Ising model on the simple cubic lattice, with J₁, J₃, J₄ and J₆

The infinite simple cubic lattice consists of the integer points (x, y, z), with metric R² = x² + y² + z². Each site has a spin σ = ±1, and H = Σ J σᵢσⱼ, counting each pair once, with couplings labelled by symmetry class.

class | R² | example | pairs per site
1 | 1 | (0,0,0) to (1,0,0) | 3
3 | 3 | (0,0,0) to (1,1,1) | 4
4 | 4 | (0,0,0) to (2,0,0) | 3
6 | 6 | (0,0,0) to (2,1,1) | 12

Bound the ground-state energy per site, E₀, for (J₁, J₃, J₄, J₆) = (4, 1, −1, 1), (−10, 5, 3, −1) and (3, −1, 2, 1).

With spatial averages C = ⟨σᵢσⱼ⟩, the energy per site is E = 3J₁C₁ + 4J₃C₃ + 3J₄C₄ + 12J₆C₆. An inequality that holds in every state of a small cluster can be averaged over all the cluster's symmetry images. That makes it a linear constraint on these moments in any configuration, periodic or not. Below, a, b, c, … are the values on a cluster's sites, in order, and brackets give the classes of their pairs. Each step adds a constraint that the last optimum violates, and minimizes E again. The steps were picked from a wider search, with the final certificate known.

For (4, 1, −1, 1), E = 12C₁ + 4C₃ − 3C₄ + 12C₆. Term by term, E ≥ −31 at the moments (C₁, C₃, C₄, C₆) = (−1, −1, 1, −1).
On the equilateral triangle a (1,2,0), b (0,0,1), c (2,1,2) [all pairs in class 6], ⟨(a+b+c)²⟩ = 3 + 6C₆ ≥ 1, as the sum is odd, so L₁ = 1 + 3C₆ ≥ 0. It was −2 at the last optimum; now linear programming gives E ≥ −23 at (−1, −1, 1, −1/3).
On the triangle a (0,0,0), b (1,0,0), c (2,1,1) [ab in class 1; bc in 3; ac in 6], (a+b+c)² ≥ 1 gives L₂ = 1 + C₁ + C₃ + C₆ ≥ 0. It was −4/3; now E ≥ −53/3 at (−1, 1/3, 1, −1/3).
On the tetrahedron a (0,1,0), b (2,1,0), c (0,0,1), d (0,0,0) [cd, da in 1; ab in 4; bc in 6], one of a = b, b ≠ c, c ≠ d, d ≠ a must fail. Their failure rates obey (1 − C₄)/2 + (1 + C₆)/2 + 2(1 + C₁)/2 ≥ 1, or L₃ = 2 + 2C₁ − C₄ + C₆ ≥ 0. It was −4/3; now E ≥ −41/3 at (−1, 1/3, −1/3, −1/3).
On (0,0,0), (1,0,0), (2,0,0) [ab, bc in 1; ac in 4], (a+b+c)² ≥ 1 gives L₄ = 1 + 2C₁ + C₄ ≥ 0. It was −4/3; now E ≥ −13 at (−2/3, 0, 1/3, −1/3).
The certificate is E + 13 = (3/2)L₁ + 4L₂ + (7/2)L₃ + (1/2)L₄, in which no term is negative. From above, a search of periodic cells suggests σ = −1 only where 2x + 2y + z ≡ 0, 1 mod 4 (4-site cell). Per cell 10 of 12, 8 of 16, 4 of 12 and 32 of 48 pairs are antiparallel, which matches the optimum, so E₀ = −13.
Relative to the ordering energy (a uniformly random configuration’s energy minus this one’s), 13, the gap went 138%, 77%, 36%, 5.1%, 0, and dropping one constraint reopens it to 23% (L₁), 31% (L₂), 36% (L₃) or 5.1% (L₄). For general couplings the multipliers are (2J₄ + 16J₆ − J₁ − 4J₃)/4 on L₁, 4J₃ on L₂, (3J₁ − 4J₃ − 6J₄)/4 on L₃ and (3J₁ − 4J₃ + 6J₄)/4 on L₄. Varying J₆ alone, the proof holds for J₆ ≥ 5/8. Below 5/8 the structure is beaten by σ = −1 only where x + y + z ≡ 0 mod 2 (2-site cell, rock-salt order), with moments (−1, −1, 1, 1).

For (−10, 5, 3, −1), E = −30C₁ + 20C₃ + 9C₄ − 12C₆. With L₁ to L₄, E ≥ −71 at (1, −1, −1, 1).
On the sites of L₂, (b+c−a)² ≥ 1 gives L₅ = 1 − C₁ + C₃ − C₆ ≥ 0. It was −2; now E ≥ −125/3 at (1, −1/3, −1, −1/3).
On the sites of L₄, (a−b+c)² ≥ 1 gives L₆ = 1 − 2C₁ + C₄ ≥ 0. It was −2; now E ≥ −29 at (1/3, −1, −1/3, −1/3).
On (0,0,0), (2,0,0), (1,1,1) [ac, bc in 3; ab in 4], (a+b+c)² ≥ 1 gives L₇ = 1 + 2C₃ + C₄ ≥ 0. It was −4/3; now E ≥ −79/3 at (2/3, −2/3, 1/3, −1/3).
On the tetrahedron a (1,1,0), b (0,0,1), c (0,0,0), d (1,0,0) [bc, cd, da in 1; ab in 3], one of a ≠ b, b = c, c = d, d = a must fail. Their failure rates obey (1 + C₃)/2 + 3(1 − C₁)/2 ≥ 1, or L₈ = 2 − 3C₁ + C₃ ≥ 0. It was −2/3; now E ≥ −25 at (1/2, −1/2, 0, 0).
On a (1,0,−1), b (0,1,−1), c (1,1,−1), d (0,0,0), e (1,0,0), f (2,0,0), g (0,1,0), k (1,1,0), l (2,1,0), m (0,2,0), o (1,2,0), p (0,0,1), r (1,0,1), s (0,1,1), t (1,1,1), u (2,1,1), v (1,2,1), add these lines, whose means follow the arrows:
  −3(ac + bc + fl + lu + mo + ov) − 4(ae + bg + ck + ef + gm + kl + ko + tu + tv) − 6(de + dg + dp + ek + er + gk + gs + kt + pr + ps + rt + st) → −126C₁
  6(dt + es + gr + kp) + 4(ag + be + cd + eu + ft + gv + lr + mt + os) + 3(al + bo + cf + cm + lv + ou) → 78C₃
  4(ar + bs + ct + df + dm + eo + gl + rv + su) → 36C₄
  −3(am + au + bf + bv + fv + mu) − 4(as + br + cp + du + dv + fs + lp + mr + op) → −54C₆
Over 2¹⁷ states the least sum is −66, so L₉ = 11 − 21C₁ + 13C₃ + 6C₄ − 9C₆ ≥ 0. It was −6; now E ≥ −17 at (1/3, −1, 1, −1/3).
The certificate is E + 17 = (2/7)L₁ + (3/7)L₇ + (10/7)L₉ + (4/7)(1 + C₃). Take σ = −1 only where z ≡ 0 mod 2 (2-site cell). Per cell 2 of 6, 8 of 8, 0 of 6 and 16 of 24 pairs are antiparallel, which matches the optimum, so E₀ = −17.
Relative to the ordering energy, 17, the gap went 318%, 145%, 71%, 55%, 47%, 0, and dropping one constraint reopens it to 2.0% (L₇) or 47% (L₉). Dropping just L₁ costs nothing. The simpler choice of σ = +1 everywhere has moments (1, 1, 1, 1), so the certificate's nonzero terms are L₁ = 4, L₇ = 4 and 1 + C₃ = 2, and it lies (2/7)·4 + (3/7)·4 + (4/7)·2 = 4 above the lower bound.

For (3, −1, 2, 1), E = 9C₁ − 4C₃ + 6C₄ + 12C₆. With L₁ to L₉, E ≥ −14 at (0, 1, −1, −1/3).
On the sites of L₇, (a+b−c)² ≥ 1 gives L₁₀ = 1 − 2C₃ + C₄ ≥ 0. It was −2; now E ≥ −32/3 at (−2/3, 2/3, 1/3, −1/3).
On a (1,1,−1), b (0,0,0), c (1,0,0), d (2,0,0), e (0,1,0), f (1,1,0), g (2,1,0), k (0,2,0), l (1,2,0), m (2,2,0), o (1,0,1), p (0,1,1), r (2,1,1), s (1,2,1), add:
  4(bc + be + cd + dg + ek + gm + kl + lm) + 2(cf + ef + fg + fl) + co + ep + gr + ls → 44C₁
  −6(ab + ad + ak + am) → −24C₃
  4(bd + bk + dm + km) + cl + eg + os + pr → 20C₄
  3(br + bs + dp + ds + ko + kr + mo + mp) → 24C₆
  bo + bp + ce + cg + do + dr + el + gl + kp + ks + mr + ms − 3(ac + ae + ag + al) → 0, in a further class 2, with R² = 2
  3(cs + er + gp + lo) − 3(ao + ap + ar + as) → 0, in a further class 5, with R² = 5
Over 2¹⁴ states the least sum is −32, so L₁₁ = 8 + 11C₁ − 6C₃ + 5C₄ + 6C₆ ≥ 0. It was −11/3; now E ≥ −71/7 at (−1/7, 1/7, −5/7, −1/3).
On a (1,0,0), b (0,1,0), c (1,1,0), d (2,1,0), e (1,2,0), f (0,0,1), g (1,0,1), k (2,0,1), l (0,1,1), m (2,1,1), o (0,2,1), p (1,2,1), r (2,2,1), s (1,0,2), t (0,1,2), u (1,1,2), v (2,1,2), w (1,2,2), add:
  3(ac + ag + bc + bl + cd + ce + dm + ep + fg + fl + gk + gs + km + lo + lt + mr + mv + op + pr + pw + su + tu + uv + uw) → 72C₁
  −3(al + am + bg + bp + cf + ck + co + cr + dg + dp + el + em + fu + gt + gv + ku + ls + lw + ms + mw + ou + pt + pv + ru) → −72C₃
  6(ae + as + bd + bt + dv + ew + fk + fo + kr + or + sw + tv) + 4(cu + gp + lm) → 84C₄
  8(ao + ar + at + av + bk + br + bs + bw + df + do + ds + dw + ef + ek + et + ev + fv + fw + kt + kw + os + ov + rs + rt) → 192C₆
  2(ab + ad + af + ak + be + bf + bo + de + dk + dr + eo + er + fs + ft + ks + kv + ot + ow + rv + rw + st + sv + tw + vw) − 4(cg + cl + cm + cp + gl + gm + gu + lp + lu + mp + mu + pu) → 0, in class 2
Over 2¹⁸ states the least sum is −108, so L₁₂ = 9 + 6C₁ − 6C₃ + 7C₄ + 16C₆ ≥ 0. It was −64/21; now E ≥ −721/81 at (−13/27, 7/81, −1/27, −1/3).
On the sites of L₁₂, add:
  10(ac + ag + bc + bl + cd + ce + dm + ep + fg + fl + gk + gs + km + lo + lt + mr + mv + op + pr + pw + su + tu + uv + uw) → 240C₁
  −2(al + am + bg + bp + cf + ck + co + cr + dg + dp + el + em + fu + gt + gv + ku + ls + lw + ms + mw + ou + pt + pv + ru) → −48C₃
  10(ae + as + bd + bt + dv + ew + fk + fo + kr + or + sw + tv) + 4(cu + gp + lm) → 132C₄
  11(ao + ar + at + av + bk + br + bs + bw + df + do + ds + dw + ef + ek + et + ev + fv + fw + kt + kw + os + ov + rs + rt) → 264C₆
  4(ab + ad + af + ak + be + bf + bo + de + dk + dr + eo + er + fs + ft + ks + kv + ot + ow + rv + rw + st + sv + tw + vw) − 8(cg + cl + cm + cp + gl + gm + gu + lp + lu + mp + mu + pu) → 0, in class 2
Over 2¹⁸ states the least sum is −204, so L₁₃ = 17 + 20C₁ − 4C₃ + 11C₄ + 22C₆ ≥ 0. It was −58/81; now E ≥ −61/7 at (−3/7, 1/7, −1/7, −2/7).
The certificate is E + 61/7 = (1/203)L₄ + (33/203)L₁₁ + (67/203)L₁₂ + (53/203)L₁₃. Take σ = −1 only at (1,0,−1), (0,1,−1), (0,−1,0), (−1,0,0), (0,0,0), (1,1,0), (2,1,0), (−1,2,0), (1,2,0), (1,−1,1), (1,0,1), (2,0,1), (−1,1,1), (0,1,1), (0,2,1), (2,2,1), (1,−1,2), (0,0,2), (2,0,2), (−1,1,2), (1,1,2), (0,2,2), (2,2,2), (0,0,3), (1,1,3), (1,0,4), (0,1,4), with periods (3,3,0), (3,0,3), (0,3,3) (54-site cell). Per cell 118 of 162, 80 of 216, 68 of 162 and 432 of 648 pairs are antiparallel, and the moments are (−37/81, 7/27, 13/81, −1/3), so −61/7 ≤ E₀ ≤ −221/27. The gap, (1/203)·(20/81) + (33/203)·(2/9) + (67/203)·(40/81) + (53/203)·(34/27) = 100/189, comes from L₄ = 20/81, L₁₁ = 2/9, L₁₂ = 40/81 and L₁₃ = 34/27. The search did not close it.
Relative to the ordering energy, 221/27, the gap went 71%, 30%, 24%, 8.7%, 6.5%, and dropping one constraint widens it to 13% (L₁₁), 15% (L₁₂) or 8.7% (L₁₃). Dropping another loses only 0.031% (L₄) of that energy. The simpler choice of σ = −1 only where 2x + 2y + z ≡ 0, 1 mod 4 (4-site cell) has moments (−2/3, 0, 1/3, −1/3), so the certificate's nonzero terms are L₁₁ = 1/3 and L₁₂ = 2, and it lies (33/203)·(1/3) + (67/203)·2 = 5/7 above the lower bound.

The searches whose results were kept took 4 s.